The 2sσ level of FN¹⁵⁺ at R = 1.5 bohr

An electron in ℝ³ has H = −½Δ − 9/r_A − 7/r_B in atomic units, with A and B fixed 1.5 apart. In ξ = (r_A+r_B)/1.5 and η = (r_B−r_A)/1.5, 2sσ has axial angular momentum m = 0, one node in ξ and no node in η. We enclose the 2sσ eigenvalue E.

Bounds are rounded outwards (lower ones down, upper ones up). Gaps and percentages come from the printed numbers, unless stated otherwise.

At R = 0 the level is the 2s state of charge 16, at −32. At large R, 2sσ becomes A's n = 2 parabolic state with n₁ = 1, n₂ = 0, at −81/8. The multipole series −81/8 − 7/R + 7/(3R²) − 14/(27R³) estimates −13.908, without proof.

With E = −(8/9)p², 2r_Ar_B(H−E) splits into
X = −∂(ξ²−1)∂ + p²(ξ²−1) − 24ξ on ξ > 1 and Y = −∂(1−η²)∂ + p²(1−η²) − 3η on |η| < 1.
Let α be X's second eigenvalue, and β Y's lowest. Both grow with p, and they cancel at the p of 2sσ. So any p and λ with α ≥ λ ≥ −β prove E ≥ −(8/9)p², and the reverse inequalities prove the reverse.

For a lower bound take p = 3.98 and λ = −4.2, and put ν = 24/2p = 600/199 and x = 7.96(ξ−1). Expand in Laguerre functions, f = e^(−x/2) Σ cₖLₖ(x). X is the diagonal 15.92(k+1/2) − ν(ν−1) − 24, plus D†D with D = x d/dx + x/2 − 401/199. D†D is a sum of squares that link neighbouring k. Dropping the squares that reach k ≥ 3 can only lower X + 4.2. It leaves a diagonal tail ≥ 29.8 and this form, exact in the proof and rounded here:
−17.92c₀² − 1.996c₁² + 13.92c₂² + (2.015c₀ + c₁)² + (1.015c₁ + 2c₂)².
Gaussian elimination, here and below on the exact form, gives the pivots −13.9 (c₀), 0.328 (c₁), 5.35 (c₂). Each negative one counts an eigenvalue under λ, and with one negative pivot, α ≥ −4.2.

On series Σ (2l+1)uₗPₗ(η) of Legendre polynomials, Y − 4.2 has the form Σ [(2l+1)(l²+l−7.2)uₗ² + 3(l+1)(uₗ−uₗ₊₁)² + 15.8404(l+1)(l+2)(uₗ−uₗ₊₂)²/(2l+3)]. Dropping the squares that reach l ≥ 6 leaves a tail ≥ 34.8 and this symmetric 6×6 band matrix:
l | diagonal | to l+1 | to l+2 | pivot
0 | 6.360 | −3 | −10.56 | 6.36
1 | 12.41 | −6 | −19.01 | 11.0
2 | 46.72 | −9 | −27.15 | 18.2
3 | 108.8 | −12 | −35.20 | 32.9
4 | 169.4 | −15 | – | 41.2
5 | 301.0 | – | – | 136
With no negative pivot, β ≥ 4.2 and E ≥ −(8/9)(3.98)² ≥ −14.09.

For an upper bound keep every square, but set the coefficients with k ≥ 3 or l ≥ 6 to zero, which can only raise α and β. At p = 3.95, λ = −4.3 and ν = 240/79, X + 4.3 gives
−17.99c₀² − 2.191c₁² + 13.61c₂² + (2.038c₀ + c₁)² + (1.038c₁ + 2c₂)² + (0.03797c₂)²,
with pivots −13.8 (c₀), 0.186 (c₁), −5.53 (c₂), so α < −4.3. Y − 4.3 gives Σ [(2l+1)(l²+l−7.3)uₗ² + 3(l+1)(uₗ−uₗ₊₁)² + 15.6025(l+1)(l+2)(uₗ−uₗ₊₂)²/(2l+3)], which is about −1.2 at (u₀, u₁, u₂, u₃, u₄, u₅) = (17, 12, 7, 3, 1, 0). So β < 4.3 and E < −13.86.

Keeping N Laguerre and L Legendre terms, and tuning p, gives these bounds on E. The spreads are the distances between the two bounds on α, and on β, at the true p.
N | L | α spread | β spread | lower | upper | gap/(−E) | time
0 | 0 | – | – | −22.7 | none | – | 6 ms
3 | 2 | 1×10⁻⁵ | 9 | −19.8 | −12.2 | 55% | 8 ms
3 | 4 | 1×10⁻⁵ | 2 | −15.5 | −13.7 | 13% | 8 ms
3 | 6 | 1×10⁻⁵ | 0.07 | −13.986 | −13.940 | 0.33% | 7 ms
3 | 8 | 1×10⁻⁵ | 0.0005 | −13.94358 | −13.94320 | 0.0027% | 7 ms
3 | 10 | 1×10⁻⁵ | 2×10⁻⁶ | −13.9432336 | −13.9432244 | 6.6×10⁻⁵% | 9 ms
4 | 12 | 6×10⁻⁸ | 2×10⁻⁹ | −13.943226385 | −13.943226338 | 3.4×10⁻⁷% | 8 ms
The first row, with no squares, solves 6p + 12/p − 144/p² = 27. With long cuts but one whole group of squares omitted, the bound is −19.1 without p²(1−η²) (37% too low), −15.3 without D†D (9.7% too low) and −14.29 without 3(1−η) (2.5% too low). The estimate −13.908 was 0.25% too high.

Uncertified, the eigenfunctions of X and Y for 2sσ have ⟨ξ⟩ = 1.398, ⟨ξ²⟩ = 2.058, ⟨η⟩ = 0.860 and ⟨η²⟩ = 0.759. So ⟨1/r_A⟩ = (4/3)(1.398 + 0.860)/(2.058 − 0.759) = 2.32, ⟨1/r_B⟩ = (4/3)(1.398 − 0.860)/(2.058 − 0.759) = 0.552. Their unrounded values give ⟨−½Δ⟩ = 10.8 and, by the virial theorem, dE/dR = 2.1.

Stretching FN¹⁵⁺ in 2sσ, cuts that reach a gap of 0.01% before rounding give:
R | p | N | L | E
0.8 | 2.3 | 3 | 7 | [−16.407, −16.405]
1.5 | 4.0 | 3 | 8 | [−13.944, −13.943]
2.5 | 6.3 | 3 | 10 | [−12.593, −12.591]
4 | 9.7 | 3 | 12 | [−11.740, −11.738]
6 | 14 | 3 | 14 | [−11.231, −11.229]
12 | 28 | 3 | 19 | [−10.694, −10.692]